The best shape of cluster for the t–J model on the triangular lattice at n = 5/6

Spin-½ electrons move on an infinite two-dimensional lattice, and the operators c are projected so that no site is doubly occupied. The bond vectors, in the lattice basis, are (1,0), (0,1), (1,1). Each site has six bonds.

  H = Σ_bonds [−t T_ij + J(S_i·S_j − (1/4) n_i n_j)],

with T_ij = Σ_σ (c†_iσ c_jσ + h.c.), n_i = n_i↑ + n_i↓ and S_i the spin at i. Here t = 1 and J = 1. There are n = 5/6 electrons per site, and e is the ground-state energy per site.

Which of these clusters of five sites gives the highest lower bound on e? Sites are named by position, so 10 is the site at (1,0).
  (a) 01 02 10 11 22
  (b) 00 01 10 12 21
  (c) 00 01 02 10 12
  (d) 00 01 02 11 22
  (e) 00 01 02 10 11
  (f) 00 01 10 11 22
  (g) 00 01 11 21 22
  (h) 00 01 02 11 12

Bounds are rounded outwards (lower ones down, upper ones up), and a tiny safety margin can shift even round values. Gaps come from the printed numbers.

Averaging a ground state over the lattice's symmetries keeps its energy and gives equivalent terms equal means. So if a cluster operator h has the same total coefficient, for each type of term, as one cell of H − μ Σ n_i, then e − (5/6)μ = ⟨h⟩, which is at least the lowest level λ of h over all sectors of particle number and Sᶻ. Each bound has its own best μ, and a cluster's means refer to a mixture of the lowest states of h with the right density. A cell has three bonds, so with the sites numbered as listed, equal weights are:
cluster | bonds | shape | weight of a bond | of a site
(a) | 12 14 34 45 | tree | 3/4 | 1/5
(b) | 12 13 24 35 | path | 3/4 | 1/5
(c) | 12 14 23 25 35 | triangle, two dangling sites | 3/5 | 1/5
(d) | 12 14 23 24 45 | triangle, two dangling sites | 3/5 | 1/5
(e) | 12 14 15 23 25 45 | two triangles, one dangling site | 1/2 | 1/5
(f) | 12 13 14 24 34 45 | two triangles, one dangling site | 1/2 | 1/5
(g) | 12 13 23 34 35 45 | two triangles | 1/2 | 1/5
(h) | 12 14 23 24 25 35 45 | three triangles | 3/7 | 1/5

Upper bounds come from trial states. Uncorrelated sites, filled at random, have energy −25/48. A Fermi sea with one fixed spin direction on each site (hardly any net spin) gives e ≤ −1.1280. Separate strips holding 5/6 of the bonds, in matrix-product states of bond dimension 120, give e ≤ −1.4067. A gap is the distance from a lower bound to −1.4067, relative to the energy −25/48 + 1.4067 ≈ 0.8859 gained over the uncorrelated sites.

Each bound is at its best μ. N lists the particle numbers in one optimal mixture, with uncertified probabilities.
cluster | equal weights | optimized weights | gap | N | seconds
(a) | −2.4563 | −2.2663 | 97% | 4 (0.83), 5 (0.17) | 0.1
(b) | −2.5777 | −2.5012 | 124% | 4 (0.83), 5 (0.17) | 0.1
(c) | −2.4796 | −2.1643 | 86% | 4 (0.83), 5 (0.17) | 0.1
(d) | −2.2884 | −2.1451 | 83% | 4 (0.83), 5 (0.17) | 0.1
(e) | −2.2121 | −2.0072 | 68% | 4 (0.83), 5 (0.17) | 0.2
(f) | −2.0637 | −1.9717 | 64% | 4 (0.83), 5 (0.17) | 0.1
(g) | −2.2859 | −2.0608 | 74% | 4 (0.83), 5 (0.17) | 0.1
(h) | −2.0738 | −1.9220 | 58% | 4 (0.831), 5 (0.168), others (0.001) | 0.2

Cluster (h) is best after optimization, while with equal weights (f) is best. Here a cluster with more bonds always gives the better optimized bound. Reweighting helps (c) most, by 0.3153.

The weights of (b), at μ = 2.08, round to
  h = −2.12(T_12 + T_13)/2 − 0.88(T_24 + T_35)/2 + 2.15(S_1·S_2 + S_1·S_3)/2 + 0.85(S_2·S_4 + S_3·S_5)/2 − 0.64(n_1 n_2 + n_1 n_3)/2 − 0.11(n_2 n_4 + n_3 n_5)/2 − 0.54 n_1 − 0.97(n_2 + n_3)/2 − 0.57(n_4 + n_5)/2.
With 0, 1, 2, … electrons the lowest levels are about 0.00, −2.07, −3.39, −3.91, −4.234, −4.234. The proved minimum gives e ≥ −4.2345 + 2.08 × 5/6 ≥ −2.5012.

The weights of (f), at μ = 2.56, round to
  h = −1.15(T_12 + T_13)/2 − 0.11 T_14 − 1.51(T_24 + T_34)/2 − 0.23 T_45 + 0.55(S_1·S_2 + S_1·S_3)/2 + 0.78 S_1·S_4 + 1.16(S_2·S_4 + S_3·S_4)/2 + 0.51 S_4·S_5 − 0.39(n_1 n_2 + n_1 n_3)/2 − 0.11 n_1 n_4 − 0.43(n_2 n_4 + n_3 n_4)/2 + 0.18 n_4 n_5 − 0.43 n_1 − 1.22(n_2 + n_3)/2 − 0.69 n_4 − 0.22 n_5.
The levels are about 0.00, −2.01, −3.60, −3.98, −4.106, −4.106. The proved minimum gives e ≥ −4.1059 + 2.56 × 5/6 ≥ −1.9726. A separate certificate, not shown, has less rounded coefficients, and its own minimum over all particle numbers gives −1.9717.

For (h), at μ = 1.64, h is the sum over rows of the coefficient times the average of the operators.
operators | equal share | mean at equal shares (uncertified) | optimized coefficient, rounded
T_ij, total −3:
  T_12, T_23 | 2/7 | 0.42 | −0.62
  T_14, T_35 | 2/7 | 0.23 | −1.17
  T_24, T_25 | 2/7 | 0.38 | −0.45
  T_45 | 1/7 | 0.04 | −0.76
S_i·S_j, total 3:
  S_1·S_2, S_2·S_3 | 2/7 | −0.15 | 0.84
  S_1·S_4, S_3·S_5 | 2/7 | −0.42 | 0.49
  S_2·S_4, S_2·S_5 | 2/7 | −0.14 | 1.07
  S_4·S_5 | 1/7 | −0.22 | 0.6
n_i n_j, total −0.75:
  n_1 n_2, n_2 n_3 | 2/7 | 0.56 | 0.08
  n_1 n_4, n_3 n_5 | 2/7 | 0.73 | −0.31
  n_2 n_4, n_2 n_5 | 2/7 | 0.59 | −0.27
  n_4 n_5 | 1/7 | 0.76 | −0.25
n_i, total −1.64:
  n_1, n_3 | 2/5 | 0.85 | −0.61
  n_2 | 1/5 | 0.71 | −0.31
  n_4, n_5 | 2/5 | 0.88 | −0.72
The levels are about 0.00, −1.61, −2.88, −3.288, −3.290, −3.289. The proved minimum gives e ≥ −3.2904 + 1.64 × 5/6 ≥ −1.9238. A separate certificate with less rounded coefficients gives −1.9220. Equal weights let ⟨T_12⟩ exceed ⟨T_45⟩ by 0.38, and the optimum brings both to about 0.28.

The gap 0.5153 of (h) splits among the terms of H by the difference of their uncertified means:
term | coefficient per site | mean in the bound | in the best trial state | part of the gap
T_ij | −3 | 0.2771 | 0.1759 | 0.3036
S_i·S_j | 3 | −0.1969 | −0.1224 | 0.2235
n_i n_j | −0.75 | 0.6668 | 0.6825 | −0.0118

Two shapes can share H, each adding its own λ. Pairing (h) with (a), (b), (c), (d), (e), (f) or (g) gains nothing at this precision.

Result: −1.9220 ≤ e ≤ −1.4067, a gap of 58%. The lower bound comes from the separate certificate for cluster (h). The best mean-field energy found, −1.1280, is too high by 0.2787 to 0.7940.

With J set to zero, the optimized bounds become (a) −1.0001, (b) −1.0001, (c) −1.0001, (d) −1.0001, (e) −0.8751, (f) −0.8751, (g) −1.0001 and (h) −0.8661, so the lead is unchanged.